Casimir bounds for spins 1/2 on a 10-site fragment of the square lattice

All 10 sites have spin s = 1/2. H = Σ J Sᵢ·Sⱼ over 11 bonds:
J = 1 on 1–2, 1–5, 2–6, 3–4, 4–5, 5–6, 5–9, 6–7, 6–10, 7–8, 9–10
Bound E₀, the lowest of its 1024 energies, by splitting H into solvable pieces.

Bounds are rounded outwards (lower ones down, upper ones up). Gaps, the slack and its shares come from the printed numbers.

If H is a sum of pieces, E₀ is at least the sum of their lowest eigenvalues. S(A) sums the spins on the sites A, so S(A)² = Σ s(s+1) + 2Σ Sᵢ·Sⱼ. Two such spins of sizes a and b, coupled to c (written a ⊗ b → c), have S(A)·S(B) = [c(c+1) − a(a+1) − b(b+1)]/2. Images are under the 4 symmetries generated by (1 2)(3 8)(4 7)(5 6)(9 10) and (1 9)(2 10).

Minimizing each bond, E₀ ≥ −11×(1/2)×(1/2 + 1) = −8.25. That would need S₅·S(1,4,6,9) = −4×0.75 = −3, below its minimum −1.5.

A star is a site with some of its neighbours. A linear program shares the couplings among stars:
  0.5 S₅·S(1,6,9) ≥ −0.5×(1/2)×(3/2 + 1) = −0.625; likewise S₆·S(2,5,10)
  0.5 S₁·S(2,5) ≥ −0.5×(1/2)×(1 + 1) = −0.5; likewise S₂·S(1,6), S₉·S(5,10) and S₁₀·S(6,9)
  S₄·S(3,5) ≥ −(1/2)×(1 + 1) = −1; likewise S₇·S(6,8)
Pairs in several pieces get their full J: 2×0.5 = 1 on 1–2, 1–5, 5–6 (and pairs equivalent by symmetry). So E₀ ≥ −2×0.625 − 4×0.5 − 2×1 = −5.25. Bicliques such as S(1,6)·S(2,5) gain nothing.

Any state's mean energy bounds E₀ from above. A collinear state with 2, 3, 5, 7, 10 down satisfies every bond and gives −11×0.25 = −2.75. In a coupled state Sᵢ acts as gᵢS(A) (projection theorem), with g = 1 at first. Joining A to B adds the energy K times the product S(A)·S(B), where K = Σ J gᵢgⱼ over the bonds between them:
  Align S(2,5) to 1: g = 1/2.
  Align S(6,9) to 1: g = 1/2.
  S₇ with S₈, 1/2 ⊗ 1/2 → 0: product (0 − 0.75 − 0.75)/2 = −0.75, K = 1, energy −0.75.
  S₃ with S₄, 1/2 ⊗ 1/2 → 0: product (0 − 0.75 − 0.75)/2 = −0.75, K = 1, energy −0.75.
  S(6,9) with S₁₀, 1 ⊗ 1/2 → 1/2: product (0.75 − 2 − 0.75)/2 = −1, K = 2×1×(1/2) = 1, energy −1; g scales by (2 − 1)/0.75 = 4/3 and −1/3.
  S₁ with S(2,5), 1/2 ⊗ 1 → 1/2: product (0.75 − 0.75 − 2)/2 = −1, K = 2×1×(1/2) = 1, energy −1; g scales by (0.75 − 1)/0.75 = −1/3 and 4/3.
  S(1,2,5) with S(6,9,10), 1/2 ⊗ 1/2 → 0: product (0 − 0.75 − 0.75)/2 = −0.75, K = 3×1×(2/3)×(2/3) = 4/3, energy −1.
So E₀ ≤ −2×0.75 − 3×1 = −4.5, with S = 0.

method | certified E₀ | relative gap to −4.8173
11 bonds | ≥ −8.2500 | 71%
+ 28 stars | ≥ −5.2500 | 9.0%
+ 2 bicliques | ≥ −5.2500 | 9.0%
+ mixtures of S(A)², S(B)², S(A)·S(B) (0.4 s) | ≥ −5.2500 | 9.0%
SDP, ⟨O†O⟩ ≥ 0 for O linear in the spins (18 moments, <0.1 s) | ≥ −8.2501 | 71%
SDP, O quadratic (210 moments, 0.2 s) | ≥ −4.8216 | 0.089%
collinear | ≤ −2.7500 | 43%
coupled | ≤ −4.5000 | 6.6%
diagonalization (blocks ≤ 90, <0.1 s) | −4.8174 to −4.8173 | 0

Uncertified ⟨Sᵢ·Sⱼ⟩, averaged over images, in the ground state (coupled state in brackets): −0.563 (−0.500) on 1–2, −0.376 (−0.417) on 1–5, −0.700 (−0.750) on 3–4, −0.204 (0.000) on 4–5, −0.378 (−0.333) on 5–6. The last split's slack, −4.8173 + 5.25 = 0.4327, divides among its pieces by how far their means in that state (from unrounded correlations) exceed their minima:
piece | mean | minimum | share with images
S₄·S(3,5) | −0.904 | −1 | 44%
0.5 S₁·S(2,5) | −0.4697 | −0.5 | 28%
0.5 S₅·S(1,6,9) | −0.565 | −0.625 | 28%

Diagonalization finds S = 0 for the ground state. It puts other total spins, led by 1, above −4.2071, so at least 0.6102 higher.